Ground state of a quantum tree with one Dirichlet end

The wires are AB, DE, GO of length 1; AC, DF, FI, GH of length 2; AD, FG of length 3. On each, the Hamiltonian is −d²/dx². At an end marked O, ψ = 0. At the vertices A to I, ψ is continuous and its outgoing slopes add up to zero. Bound the lowest level λ₁.

Bounds are rounded outwards (lower ones down, upper ones up), and the tabulated energies are rounded up. Gaps come from the printed bounds.

The total length is 17, and cutting AB, AC, AD, DE, DF, FG, FI, GH or GO would isolate a part from O, so rearrangement onto an interval with one free end gives λ₁ ≥ π²/1156 ≥ 0.00853.

The torsion function w solves −w″ = 1. Its vertex values, named after the vertices, obey Σ(own − neighbour's)/ℓ = Σℓ/2, summed over a vertex's wires, of lengths ℓ:

11A − 6B − 3C − 2D = 18
−2A + 2B = 1
−A + C = 2
−2A + 11D − 6E − 3F = 18
−2D + 2E = 1
−3D + 8F − 2G − 3I = 21
−2F + 11G − 3H = 18
−G + H = 2
−F + I = 2

So (A, B, C, D, E, F, G, H, I) = (167, 168, 171, 140, 141, 108, 33, 37, 112)/2.

wire | ℓ | w, with x from the first end | maximum | ∫w | ∫w²
AB | 1 | 167/2 + x − x²/2 | 84 at B | 503/6 | 7028.1
AC | 2 | 167/2 + 2x − x²/2 | 171/2 at C | 509/3 | 14394.1
AD | 3 | 167/2 − 3x − x²/2 | 167/2 at A | 465/2 | 18064.7
DE | 1 | 70 + x − x²/2 | 141/2 at E | 211/3 | 4946.8
DF | 2 | 70 − 7x − x²/2 | 70 at D | 374/3 | 7813.6
FG | 3 | 54 − 11x − x²/2 | 54 at F | 108 | 4239.9
FI | 2 | 54 + 2x − x²/2 | 56 at I | 332/3 | 6124.3
GH | 2 | 33/2 + 2x − x²/2 | 37/2 at H | 107/3 | 636.8
GO | 1 | 33/2 − 16x − x²/2 | 33/2 at G | 25/3 | 92.1

For a positive function, the least value of −w″/w is a lower bound (Barta), so λ₁ ≥ 1/max w ≥ 0.01169. As a trial state, w gives λ₁ ≤ ∫w/∫w² ≈ 943.7/63340, at most 0.01490.

A bound on λ₂ comes from the trace of the Green function. Between vertices it is the inverse R of the conductance matrix, and R has the lower triangle

A: 9
B: 9 10
C: 9 9 11
D: 6 6 6 6
E: 6 6 6 6 7
F: 4 4 4 4 4 4
G: 1 1 1 1 1 1 1
H: 1 1 1 1 1 1 1 3
I: 4 4 4 4 4 4 1 1 6

Setting ψ = 0 at all vertices lowers no level, and reduces Σ1/λₙ by T = Σℓ(Rᵤᵤ + Rᵤᵥ + Rᵥᵥ)/3 = (28 + 58 + 63 + 19 + 28 + 18 + 28 + 10 + 1)/3 = 253/3. It leaves the lowest levels π²/9 and π²/9. So 1/λ₁ ≤ T + 9/π², or λ₁ ≥ 0.01173, and 1/λ₂ ≤ T + 18/π² − 1/0.01490, or λ₂ ≥ 0.0525.

The energy of w is 943.7/63340 ≈ 0.01490, and its variance is 17/63340 − 0.01490² ≈ 4.64×10⁻⁵. Temple's bound is 0.01490 − 4.64×10⁻⁵/(0.0525 − 0.01490), so λ₁ ≥ 0.01366, above Barta's 0.01169. Each further step solves −v″ = w and replaces w by v. The table gives its energy and variance, and Temple's bound both with λ₂ ≥ 0.0525 and with λ₂ ≥ 0.111, which an exact count of levels proves.

step | upper | variance | lower, with 0.0525 | with 0.111 | smaller gap/upper | time so far
1 | 0.01490 | 4.64×10⁻⁵ | 0.01366 | 0.01441 | 3.3% | <1 ms
2 | 0.0146373 | 3.7×10⁻⁷ | 0.0146275 | 0.0146334 | 0.027% | 2 ms
3 | 0.0146338913 | 5.54×10⁻⁹ | 0.014633744 | 0.014633833 | 0.00040% | 3 ms
4 | 0.01463383602 | 9.3×10⁻¹¹ | 0.0146338335 | 0.0146338350 | 7.0×10⁻⁶% | 4 ms